The anatomy of a DQG certificate for carbonyl cyanide (C₃N₂O) with C2–O at 2.4 Å, (8e, 8o)

The model geometry is planar C2v, with these bond lengths in Å: C1–N1, C3–N2 1.14; C1–C2, C2–C3 1.46; C2–O 1.19. Angles: N1–C1–C2 180°, C2–C3–N2 180°, C3–C2–C1 108°. From there C2–O is set to 2.4 Å, the pieces moving rigidly. H is the Coulomb Hamiltonian of 8 electrons in the 8 natural orbitals of a ¹A₁ CASSCF/6-31G solution, with 16 inner orbitals (8 a₁, 1 a₂, 1 b₁, 6 b₂) kept full. This finite model is defined by its integrals in double precision, and its lower bounds say nothing about the continuum.

Orbitals (C2v labels; main atomic weights):
1 (a₁): σ(C–C); C2 2s 38%, C1/C3 2p 34%
2 (b₂): σ(C–C); C2 2p 47%, C1/C3 2p 29%
3 (a₁): σ(C2–O); O 2p 52%, C2 2p 31%
4 (b₁): π(C2–O); O 2p 52%, C2 2p 41%
5 (b₁): π*(C2–O); O 2p 48%, C2 2p 45%
6 (a₁): σ*(C2–O); O 2p 48%, C2 2p 32%
7 (b₂): σ*(C–C); C2 2p 49%, C1/C3 2s 32%
8 (a₁): σ*(C–C); C1/C3 2s 30%, C2 2s 29%, C2 2p 21%

The determinant Φ with occupations |22220000⟩ lies at −296.6796 hartree. E is H's lowest singlet eigenvalue, in millihartree (mEh) from there, and −E will be called the correlation energy. Which spin and symmetry blocks of the D, Q and G conditions carry the lower bound, and which squares hold its slack?

Energy bounds are rounded outwards (lower ones down, upper ones up). The gaps and percentages that follow come from the printed numbers, except the channels' shares in Φ and Ψ, which are rounded to add up to 100%.

⟨H⟩ is linear in the one- and two-electron density matrices (the moments), so its minimum under conditions that every state obeys is a lower bound, here certified in interval arithmetic. The minimizing moments are called the optimum. With annihilators a, occupations n = a†a and their total N, ⟨B†B⟩ ≥ 0 for any linear combination B of monomials aa (D), a†a† (Q) or a†a (G). For aaa (T1) or a†aa (T2), the three-electron terms cancel in ⟨B†B + BB†⟩ ≥ 0. T2′ is ⟨B†B + CC†⟩ ≥ 0, where C is of type a†aa and B adds single annihilators to it. The moments are spin-invariant, and obey the sum rules ⟨X(N − 8)⟩ = ⟨XS_z⟩ = 0 for X = 1 or a†a. So the 8 electrons form 10 singlet and 18 triplet pairs, as do the 8 holes. The singlet operators are P(p,q) = (a_p↑a_q↓ + a_q↑a_p↓)/√2, P(p,p) = a_p↑a_p↓ and C(p,q) = (a†_p↑a_q↑ + a†_p↓a_q↓)/√2, and the triplets are represented by R(p,q) = a_p↑a_q↑ and M(p,q) = a†_p↑a_q↓. Each condition thus splits into a singlet and a triplet channel, which are matrices with a row for each operator.

Full CI (492 ¹A₁ functions) gives a state Ψ with the leading weights |22220000⟩ 0.371, |22202000⟩ 0.245, |22111100⟩ 0.165, |22020200⟩ 0.107, |22002200⟩ 0.091, |11220011⟩ 0.0019 and occupations 1.985, 1.979, 1.426, 1.145, 0.855, 0.575, 0.018, 0.017. With such a weight, Φ may lie well above the Hartree–Fock determinant, which would make relative gaps look smaller. Ψ proves E ≤ −400.562 and is numerically exact, so a lower bound's gap to that is its own slack. DQG gives E ≥ −419.23 in 0.2 s, a gap of 18.668 mEh, or 4.7% of the correlation energy.

The multipliers found write H − L = Σ w B†B, with L the bound and w ≥ 0 in mEh, up to the sum rules and the spin average. So in Φ the squares add up to −L = 419.23 mEh. These are the largest, with the leading terms of each normalized B (all such details are uncertified).
block | terms of B that annihilate Φ | its other terms | w | ⟨B†B⟩ in Φ | product
G singlet A₁ | 0.41 C(3,6) + 0.37 C(4,5) − 0.30 C(8,8) + … | 0.32 C(5,4) − 0.27 C(1,1) + 0.25 C(3,3) + 0.25 C(6,3) + 0.24 C(4,4) + … | 1399 | 0.17 | 238
G singlet A₁ | 0.43 C(3,6) − 0.42 C(1,3) − 0.41 C(1,8) + … | 0.24 C(6,3) − 0.22 C(3,3) + 0.18 C(1,1) + 0.17 C(5,4) + 0.08 C(2,2) + … | 293 | 0.086 | 25.2
G singlet A₁ | 0.68 C(2,7) − 0.55 C(1,8) − 0.18 C(1,6) + … | 0.13 C(3,3) − 0.12 C(1,1) − 0.10 C(6,3) + 0.10 C(7,2) − 0.09 C(2,2) + … | 804 | 0.030 | 24.1
D singlet A₁ | 0.57 P(4,5) − 0.54 P(5,5) + 0.35 P(7,7) + … | −0.48 P(4,4) + … | 101 | 0.23 | 23.2
That is 74% of the sum.

In Ψ they add up to the gap, and the bound would be exact if every B annihilated Ψ. These are the largest there.
block | terms of B that annihilate Φ | its other terms | w | ⟨B†B⟩ in Ψ | product
G triplet A₁ | 0.60 M(1,1) − 0.54 M(7,7) − 0.46 M(8,8) + … | −0.03 M(6,3) − 0.02 M(5,4) − 0.01 M(8,1) + … | 319 | 0.0040 | 1.28
G triplet A₁ | 0.57 M(5,5) + 0.50 M(6,6) − 0.34 M(3,3) + … | −0.10 M(5,4) − 0.09 M(6,3) + … | 36.0 | 0.034 | 1.22
G singlet B₁ | 0.54 C(1,5) − 0.54 C(1,4) − 0.39 C(5,8) + … | 0.11 C(6,4) + 0.09 C(5,3) + 0.07 C(8,4) + 0.05 C(5,1) | 234 | 0.0051 | 1.19
G triplet A₁ | 0.74 M(1,8) − 0.60 M(2,7) − 0.15 M(2,2) + … | 0.07 M(7,2) − 0.06 M(8,1) − 0.04 M(5,4) + 0.03 M(8,3) + … | 976 | 0.0011 | 1.07
That is 25% of the sum.

Each channel's share of those two sums, over all its squares before rounding, and the bound without it:
channel | rows | in Φ | in Ψ | E ≥ without it | factor on the gap
D singlet | 36 | 11% | 10% | −425.3 | ×1.33
D triplet | 28 | < 1% | 5% | −419.74 | ×1.03
Q singlet | 36 | 14% | 14% | −426.0 | ×1.36
Q triplet | 28 | < 1% | 1% | −419.23 | ×1.00
G singlet | 64 | 71% | 36% | −1322 | ×49.4
G triplet | 64 | 4% | 34% | −429.5 | ×1.55

Without the G singlet, the optimum violates G, for example on orbitals 3 [σ(C2–O)], 4 [π(C2–O)], 5 [π*(C2–O)] and 6 [σ*(C2–O)]. Take B₁ = a†₅↓a₄↓, B₂ = a†₃↑a₆↑ and B₃ = a†₄↑a₅↑.
rounded mean of | Ψ | optimum
B₁†B₁ = n₄↓(1−n₅↓) = n₄↓ − n₄↓n₅↓ | 0.516 | 0.437
B₂†B₂ = (1−n₃↑)n₆↑ = n₆↑ − n₃↑n₆↑ | 0.231 | 0.387
B₃†B₃ = (1−n₄↑)n₅↑ = n₅↑ − n₄↑n₅↑ | 0.371 | 0.318
B₁†B₂ = a†₄↓a₅↓a†₃↑a₆↑ = −a†₃↑a†₄↓a₆↑a₅↓ | −0.124 | −0.429
B₁†B₃ = a†₄↓a₅↓a†₄↑a₅↑ = a†₄↑a†₄↓a₅↓a₅↑ | −0.407 | −0.430
B₂†B₃ = a†₆↑a₃↑a†₄↑a₅↑ = −a†₄↑a†₆↑a₅↑a₃↑ | 0.112 | −0.020
For B = B₁ + B₂ + B₃, the last column gives ⟨B†B⟩ = 0.437 + 0.387 + 0.318 − 2×0.429 − 2×0.430 − 2×0.020 = −0.616, against 0.280 in Ψ.

Without the G triplet, the optimum violates G, for example on orbitals 3 [σ(C2–O)] and 4 [π(C2–O)]. Take B₁ = a†₄↑a₄↓ and B₂ = a†₃↑a₃↓.
rounded mean of | Ψ | optimum
B₁†B₁ = (1−n₄↑)n₄↓ = n₄↓ − n₄↑n₄↓ | 0.086 | 0.012
B₂†B₂ = (1−n₃↑)n₃↓ = n₃↓ − n₃↑n₃↓ | 0.085 | 0.009
B₁†B₂ = a†₄↓a₄↑a†₃↑a₃↓ = a†₃↑a†₄↓a₄↑a₃↓ | −0.064 | −0.060
In the last column the cross term's size exceeds the Cauchy–Schwarz limit √(0.012×0.009) = 0.010. For B = B₁ + B₂, ⟨B†B⟩ = 0.012 + 0.009 − 2×0.060 = −0.099, against 0.043 in Ψ.

Without the Q singlet, the optimum violates Q, for example on orbitals 3 [σ(C2–O)] and 6 [σ*(C2–O)]. Take B₁ = a†₆↑a†₆↓ and B₂ = a†₃↑a†₃↓.
rounded mean of | Ψ | optimum
B₁†B₁ = (1−n₆↑)(1−n₆↓) = 1 − n₆↑ − n₆↓ + n₆↑n₆↓ | 0.627 | 0.707
B₂†B₂ = (1−n₃↑)(1−n₃↓) = 1 − n₃↑ − n₃↓ + n₃↑n₃↓ | 0.202 | 0.208
B₁†B₂ = a₆↓a₆↑a†₃↑a†₃↓ = a†₃↑a†₃↓a₆↓a₆↑ | −0.354 | −0.407
In the last column the cross term's size exceeds the Cauchy–Schwarz limit √(0.707×0.208) = 0.383. For B = B₁ + 2B₂, ⟨B†B⟩ = 0.707 + 4×0.208 − 4×0.407 = −0.089, against 0.019 in Ψ.

Without the D singlet, the optimum violates D, for example on orbitals 4 [π(C2–O)], 5 [π*(C2–O)] and 7 [σ*(C–C)]. Take B₁ = a₇↓a₇↑ and B₂ = a₅↓a₄↑.
rounded mean of | Ψ | optimum
B₁†B₁ = n₇↑n₇↓ | 0.004 | 0.008
B₂†B₂ = n₄↑n₅↓ | 0.029 | 0.006
B₁†B₂ = a†₇↑a†₇↓a₅↓a₄↑ | 0.000 | 0.021
In the last column the cross term's size exceeds the Cauchy–Schwarz limit √(0.008×0.006) = 0.007. For B = B₁ − B₂, ⟨B†B⟩ = 0.008 + 0.006 − 2×0.021 = −0.028, against 0.033 in Ψ.

Dropping a single symmetry block of G gives these lower bounds, and factors on the gap.
symmetry | rows | singlet | triplet
A₁ | 24 | −1317 (×49.1) | −429.1 (×1.53)
A₂ | 8 | −419.35 (×1.01) | −419.23 (×1.00)
B₁ | 16 | −424.3 (×1.27) | −419.23 (×1.00)
B₂ | 16 | −424.5 (×1.28) | −421.8 (×1.14)

Adding three-index channels to DQG, one at a time:
added | rows | E ≥ | gap closed | seconds
T1 doublet | 168 | −405.59 | 73% | 0.5
T1 quartet | 56 | −418.14 | 5.8% | 0.3
T2′ doublet | 520 | −401.348 | 96% | 1.8
T2′ quartet | 224 | −409.13 | 54% | 0.4
all four | 968 | −401.342 | 96% | 2.8